Magnetization curves of an Ising model on the fcc lattice, with J₁, J₂ and J₃

The infinite fcc lattice consists of the integer points (x, y, z) with x + y + z even, with metric R² = x² + y² + z². Each site has a spin σ = ±1, and H = Σ J σᵢσⱼ, counting each pair once, with couplings labelled by symmetry class.

class | R² | example | pairs per site
1 | 2 | (0,0,0) to (1,1,0) | 6
2 | 4 | (0,0,0) to (2,0,0) | 3
3 | 6 | (0,0,0) to (2,1,1) | 12

Bound the least energy per site E₀ at each magnetization M from 0 to 1/2, for (J₁, J₂, J₃) = (3, 2, 1).

With spatial averages M = ⟨σ⟩ and C = ⟨σᵢσⱼ⟩, the energy per site is E = 6J₁C₁ + 3J₂C₂ + 12J₃C₃. An inequality that holds in every state of a small cluster can be averaged over all the cluster's symmetry images. That makes it a linear constraint on these moments in any configuration, periodic or not. Below, a, b, c, … are the values on a cluster's sites, in order, and brackets give the classes of their pairs. Coexisting domains of two structures attain the chord between their points (M, E). Kanamori's method proves a chord to be E₀ by writing E minus the chord as a sum of nonnegative terms.

For (3, 2, 1), E = 18C₁ + 6C₂ + 12C₃. A search of periodic cells suggests these structures, with moments (M, C₁, C₂, C₃):
I: σ = −1 only where x + y − z ≡ 0 mod 4 (2-site cell, L1₁ order); (0, 0, −1, 0); E = −6
II: σ = −1 only at (0,0,0), (1,0,1), (1,1,2), with periods (2,2,0), (2,0,2), (0,2,2) (8-site cell); (1/4, 0, −1/2, 0); E = −3
III: σ = −1 only at (0,0,0), with periods (1,0,1), (1,2,−1), (−1,2,1) (4-site cell); (1/2, 1/6, 0, 1/6); E = 5

On the pair a (0,0,0), b (2,0,0) [in class 2], L₁ = ⟨(1−a)(1−b)⟩ = 1 − 2M + C₂ ≥ 0.
On the 6-site cluster a (0,0,0), b (2,0,0), c (1,1,0), d (0,−1,1), e (2,−1,1), f (1,1,2) [ac, ad, bc, be in class 1; ab, cf, de in 2; ae, af, bd, bf, cd, ce, df, ef in 3], ⟨(a+b+c+d+e+f−1)²⟩ = 7 − 12M + 8C₁ + 6C₂ + 16C₃ ≥ 1, as the sum is odd, so L₂ = 3 − 6M + 4C₁ + 3C₂ + 8C₃ ≥ 0.
On a (1,0,−1), b (1,−1,0), c (0,0,0), d (2,0,0), e (1,1,0), f (0,−1,1), g (1,0,1), k (0,1,1) [ab, ac, ad, ae, bc, bd, bf, bg, ce, cf, cg, ck, de, dg, eg, ek, fg, gk in 1; ag, be, cd, fk in 2; af, ak, bk, df, dk, ef in 3], ⟨(a+b+c+d+e+f+g+k−1)²⟩ = 9 − 16M + 36C₁ + 8C₂ + 12C₃ ≥ 1, so L₃ = 2 − 4M + 9C₁ + 2C₂ + 3C₃ ≥ 0.
Chord I–II is exact, as E − (12M − 6) = (1/10)L₁ + (9/10)L₂ + (8/5)L₃ ≥ 0.
On the sites of L₃, ⟨(a+b+c+d+e+f+g+k−3)²⟩ = 17 − 48M + 36C₁ + 8C₂ + 12C₃ ≥ 1, so L₄ = 4 − 12M + 9C₁ + 2C₂ + 3C₃ ≥ 0.
On a (1,0,−1), b (0,1,−1), c (2,1,−1), d (1,2,−1), e (0,0,0), f (2,0,0), g (−1,1,0), k (1,1,0), l (3,1,0), m (0,2,0), o (2,2,0), p (1,0,1), r (0,1,1), s (2,1,1), t (1,2,1), add these lines, whose means follow the arrows:
  −6(g + l) − 9(a + b + c + d + e + f + m + o + p + r + s + t) − 12k → −132M
  2(ak + be + bg + bk + bm + cf + ck + cl + co + dk + eg + ek + er + fk + fl + fs + gm + gr + km + ko + kp + kr + ks + kt + lo + ls + mr + os) + ab + ac + ae + af + bd + cd + dm + do + ep + fp + mt + ot + pr + ps + rt + st → 72C₁
  2(ad + br + cs + em + fo + gk + kl + pt) + ap + bc + dt + ef + mo + rs → 22C₂
  2(am + ao + ar + as + bp + bt + cp + ct + de + df + dr + ds + et + ft + mp + op) + ag + al + bf + bo + ce + cm + dg + dl + es + fr + gp + gt + lp + lt + ms + or → 48C₃
Over 2¹⁵ states the least sum is −46, so L₅ = 23 − 66M + 36C₁ + 11C₂ + 24C₃ ≥ 0.
On a cluster of 15 sites, optimized weights (not listed), checked on all 2¹⁵ states, give L₆ = 95 − 274M + 144C₁ + 51C₂ + 120C₃ ≥ 0.
Chord II–III is not proved: E − (32M − 78/7) = (3/7)L₁ + (4/7)L₄ + (1/14)L₅ + (1/14)L₆ ≥ 0 falls 1/7 short, at moments (3/7, 8/63, −1/7, 2/21) for which no structure was found.

So in a field, with energy E − hM, M = 0 for 0 < h < 12. This leaves out the structures next to an unproved chord. A linear program at fixed M also bounds E₀, starting from the range that the one-site moment leaves each term alone (Fréchet's inequalities). The table gives its bound at the M of I, II and III as larger clusters are admitted, and the worst gap there, relative to the 6 by which I beats a random arrangement with the same M, which has E = 0.

M | 0 | 1/4 | 1/2 | gap
each term alone (Fréchet) | −36 | −18 | 0 | 500%
plus L on ≤ 6 sites | −18 | −9 | 0 | 200%
plus L on ≤ 8 sites | −6 | −3 | 4 | 17%
plus L on ≤ 15 sites | −6 | −3 | 5 | 0

The searches whose results were kept took 3 s.